Barta's bound for the XXZ model on a triangulated polyhedron with 14 vertices

For 14 spins 1/2, H = Σ (−SᵢˣSⱼˣ − SᵢʸSⱼʸ + 0.5 SᵢᶻSⱼᶻ) over 36 bonds: the path 1–2–…–14, 1–4, 1–5, 2–4, 2–5, 2–6, 2–7, 3–7, 4–7, 4–8, 5–8, 5–9, 6–9, 6–11, 6–12, 7–12, 8–12, 8–14, 9–11, 9–14, 10–14, 11–13, 11–14, 12–14. Bound the lowest energy E with total Sᶻ = 0, and the step from E to the lowest energy with Sᶻ = 1.

Bounds are rounded outwards (lower ones down, upper ones up) unless marked “about”, and the stars' minima are rounded down. Errors and the step's range come from the printed bounds.

Every exchange element is −1/2, though the graph has odd loops, so E ≥ min Hψ/ψ for any ψ > 0 on the 3432 configurations with 7 spins down. If a counts antiparallel bonds, ψ = 1 has Hψ/ψ = 4.5 − 0.75a. As a is at most 24 and averages 36×2×7×7/(14×13) = 252/13, −13.5 ≤ E ≤ −10.038.

Take ψ = tᵃ with t = 1.12. Exchanging an antiparallel bond's spins adds −½t^(the change in a) to the diagonal energy. The worst configuration at each a:
a | configurations | down spins of the worst | Hψ/ψ
24 | 44 | {1,2,3,8,9,11,12} | −1.5 − ½(8t⁻¹ + 16t⁻²) ≥ −11.449
23 | 216 | {1,3,5,8,10,11,12} | −1.25 − ½(t + 6 + 7t⁻¹ + 8t⁻² + t⁻³) ≥ −11.480
22 | 432 | {2,4,6,7,9,10,13} | −1 − ½(3t² + 2t + 6 + 6t⁻¹ + 3t⁻² + 2t⁻³) ≥ −11.588
21 | 504 | {1,3,7,8,10,11,12} | −0.75 − ½(4t² + 4t + 5 + 4t⁻¹ + 3t⁻² + t⁻³) ≥ −11.337
20 | 568 | {1,4,6,7,10,11,12} | −0.5 − ½(7t² + 6t + 4 + 2t⁻¹ + t⁻²) ≥ −11.542
19 | 544 | {1,3,6,7,10,11,12} | −0.25 − ½(3t⁴ + 5t² + 6t + 2 + 2t⁻¹ + t⁻³) ≥ −11.356
18 | 460 | {1,2,6,7,10,11,12} | −½(4t⁴ + 6t² + 8t) ≥ −11.391
17 | 288 | {1,3,5,6,9,10,11} | 0.25 − ½(t⁶ + 5t⁴ + 2t³ + 2t² + 2t + 2 + 2t⁻¹ + t⁻³) ≥ −10.699
16 | 160 | {2,3,5,6,9,10,11} | 0.5 − ½(2t⁶ + 4t⁴ + 2t³ + 4t² + 4t) ≥ −10.775
15 | 80 | {1,2,3,5,6,9,10} | 0.75 − ½(2t⁶ + 3t⁴ + t³ + 5t² + 3t + t⁻¹) ≥ −9.549
14 | 68 | {1,2,5,6,9,10,11} | 1 − ½(4t⁶ + 4t⁴ + 4t³ + 2t²) ≥ −10.159
13 | 40 | {1,2,4,5,6,8,9} | 1.25 − ½(6t⁴ + 3t³ + 2t² + 2) ≥ −7.833
12 | 16 | {1…6,9} | 1.5 − ½(2t⁶ + 4t⁴ + 2t² + 2t + 2) ≥ −6.996
11 | 8 | {1,2,4…8} | 1.75 − ½(3t⁶ + t⁴ + 2t³ + 4t² + t) ≥ −6.472
8 | 4 | {1…7} | 2.5 − ½(4t⁶ + 4t⁴) ≥ −4.595
So E ≥ −11.588. Raising t worsens the row a = 20, and lowering it a = 22. Numerically, those values of a hold 16% and 23% of the true state's weight.

For comparison, a star of d bonds with Sᶻ = m has its lowest level at −Δ/4 − ½√((d+1)²/4 + (Δ² − 1)m²) if |m| ≤ (d − 1)/2, where Δ = 0.5 is the zz coupling. Its polarized states, at Δd/4, lie higher. H is half the sum of the stars of 3 and 6 bonds around every site, with the minima −0.125 − 4/4 and −0.125 − ½√(3.5² − 0.75×0.5²), so E ≥ ½(−4×1.125 − 10×1.862) = −11.56.

The eigenvector certifies −10.73756 ≤ E ≤ −10.73755. Barta's and Rayleigh's bounds, each optimized, with parameters counted after symmetry and errors relative to that upper end:
  tᵃ (1 parameter): −11.580 (7.8%) and −10.659 (0.73%)
  a factor per bond (7 parameters): −11.176 (4.1%) and −10.705 (0.30%)
  + pairs at distance 2 (16 parameters, 0.1 s): −10.937 (1.9%) and −10.7362 (0.013%)
  + all pairs (18 parameters): −10.916 (1.7%) and −10.7363 (0.012%)
Rayleigh's best t is about 1.173, and at its unrounded value Barta's bound is about −12.6.

With 6 spins down, such functions give [−10.672, −10.4693]. So by them alone the step lies between −10.672 + 10.7363 = 0.0643 and −10.4693 + 10.916 = 0.4467. That sector's eigenvector certifies [−10.47104, −10.47103], and the two eigenvectors narrow the difference to [0.26651, 0.26653].